The monomer–dimer gas on a three-dimensional net with coordination 3, 4 and 5

The infinite net has sites A, B and C in each cell (r₁,r₂,r₃). The bonds are A–B, A–B(0,1,0), A–C, A–C(0,1,0), A–C(0,0,−1), B–C(1,0,0) and their translates, where a bare letter means cell 0. Dimers cover bonds, no two sharing a site, with activity z = 1/4. Bound the pressure p = lim (ln Z)/N per site.

Bounds are rounded outwards (lower ones down, upper ones up). Gaps and percentages come from the printed numbers.

By Heilmann–Lieb the matching polynomial's roots are real, with squares x ≤ 4(5 − 1) = 16. So p is the mean of g(x) = ½ ln(1 + (1/4)x), whose derivatives alternate in sign. By Godsil, ⟨xᵏ⟩ counts closed walks of length 2k on the tree of self-avoiding paths.

From A, the paths of 1, 2, … steps number 5, 13, 44, 126, 386, and the closed walks of 2, 4, … steps 5, 5² + 2×2 + 3×3 = 38, 5³ + 2×5×13 + 2×2² + 3×3² + 44 = 334, then 3176 and 31710.
From B, the paths of 1, 2, … steps number 3, 11, 34, 102, 306, and the closed walks of 2, 4, … steps 3, 3² + 2×4 + 3 = 20, 3³ + 2×3×11 + 2×4² + 3² + 34 = 168, then 1564 and 15434.
From C, the paths of 1, 2, … steps number 4, 14, 38, 122, 364, and the closed walks of 2, 4, … steps 4, 4² + 3×4 + 2 = 30, 4³ + 2×4×14 + 3×4² + 2² + 38 = 266, then 2548 and 25568.
With one ring of 4 bonds per cell, the mean first departs from that on the tree of all non-reversing paths at k = 4: 2432 − 8×1/3 = 7288/3.

For k = 0, 1, …, the moments mₖ = ⟨xᵏ⟩ begin 1, 4, 88/3, 256, 7288/3, 72712/3, 750208/3, 2643176. The means of (16 − x)xᵏ begin 12, 104/3, 640/3, 5000/3, 14632, 137728.

A Gauss, Radau or Lobatto rule replaces the spectrum by a few weighted nodes with the same moments up to order K, fixing none, one or both ends of x's range as nodes. The others are the roots of a polynomial that is orthogonal under the weight which vanishes at those ends. The rule integrates a Hermite interpolant of g, whose remainder has one sign, so rules with a node at 0 give lower bounds and the others upper bounds.
K = 1: Lobatto gives (3/4) g(0) + (1/4) g(16), so p ≥ 0.201.
   Gauss gives g(4), so p ≤ 0.347.
K = 2: Radau gives (5/11) g(0) + (6/11) g(22/3), so p ≥ 0.284.
   Radau gives (54/59) g(26/9) + (5/59) g(16) ≈ 0.249 + 0.068, so p ≤ 0.317.
K = 3: Lobatto gives (191/480) g(0) + 0.57214 g(80/13) + (23/768) g(16) ≈ 0 + 0.26649 + 0.02410, so p ≥ 0.2905.
   Gauss, from the roots of 15x² − 156x + 184, gives 0.6561 g((78 − 2√831)/15) + 0.343897 g((78 + 2√831)/15) ≈ 0.09579 + 0.20324, so p ≤ 0.2991.
K = 4: Radau, from the roots of 2x² − 27x + 70, gives (31/105) g(0) + (128/273) g(7/2) + (46/195) g(10) ≈ 0 + 0.14737 + 0.14776, so p ≥ 0.2951.
   Radau, from the roots of 382x² − 3545x + 3450, gives 0.60234 g(1.1047) + 0.3870 g(8.175) + 0.01068 g(16) ≈ 0.07345 + 0.21538 + 0.00859, so p ≤ 0.2975.
K = 5: Lobatto, from the roots of 1725x² − 21331x + 48335, gives 0.2697 g(0) + 0.44988 g(2.9879) + 0.27658 g(9.3779) + 0.003881 g(16) ≈ 0 + 0.12549 + 0.16696 + 0.00312, so p ≥ 0.29557.
   Gauss, from the roots of 713x³ − 11883x² + 48433x − 27692, gives 0.48122 g(0.68084) + 0.35004 g(5.3777) + 0.16874 g(10.608) ≈ 0.037820 + 0.149124 + 0.109282, so p ≤ 0.29623.
K = 6: Radau, from the roots of 6923x³ − 136137x² + 750487x − 995372, gives 0.2155 g(0) + 0.380523 g(1.94415) + 0.27684 g(6.7275) + 0.127156 g(10.9928) ≈ 0 + 0.07537 + 0.13655 + 0.08400, so p ≥ 0.29592.
   Radau, from the roots of 156409x³ − 2434371x² + 9024989x − 4517956, gives 0.4511 g(0.5913) + 0.34593 g(4.8033) + 0.201563 g(10.1695) + 0.001363 g(16) ≈ 0.03110 + 0.13644 + 0.12747 + 0.00110, so p ≤ 0.29611.

Gaps are relative to the last row's midpoint, p ≈ 0.296, and some odd K are skipped.
K | p ≥ | p ≤ | gap/p
6 | 0.29592 | 0.29611 | 0.064%
7 | 0.295956 | 0.296013 | 0.019%
8 | 0.295986 | 0.296003 | 0.0057%
10 | 0.2959921 | 0.2959937 | 0.00054%
12 | 0.29599261 | 0.29599278 | 5.7×10⁻⁵%
These rules and 15 exact moments took 3 s. The Mayer series begins 1/2 − 11/24 + 2/3 − 911/768 ≈ −0.4779, with growing terms from the second on. Over a range of z, K = 8 gives:
z | p ≥ | p ≤
1/16 | 0.103651 | 0.103652
1/8 | 0.180837 | 0.180839
1/4 | 0.295986 | 0.296003
1/2 | 0.45265 | 0.45292
1 | 0.6489 | 0.6510
5/2 | 0.958 | 0.971

The covered share of the sites is ρ = ⟨zx/(1 + zx)⟩. Its derivatives in x alternate too, and the rules without the top node are Padé approximants. These are the first few.
ρ ≤ 4z/(1 + 4z) = 0.5000
ρ ≥ 12z/(3 + 22z) ≥ 0.3529
ρ ≤ (60z + 184z²)/(15 + 156z + 184z²) ≤ 0.4046
ρ ≥ (24z + 148z²)/(6 + 81z + 210z²) ≥ 0.3873
ρ ≤ (8556z + 79852z² + 83076z³)/(2139 + 35649z + 145299z² + 83076z³) ≤ 0.3933
K = 12 gives 0.3918214 ≤ ρ ≤ 0.3918234. The Bethe approximation, which ignores rings, gives p ≈ 0.295951, and that lies 0.014% of p below the lower bound.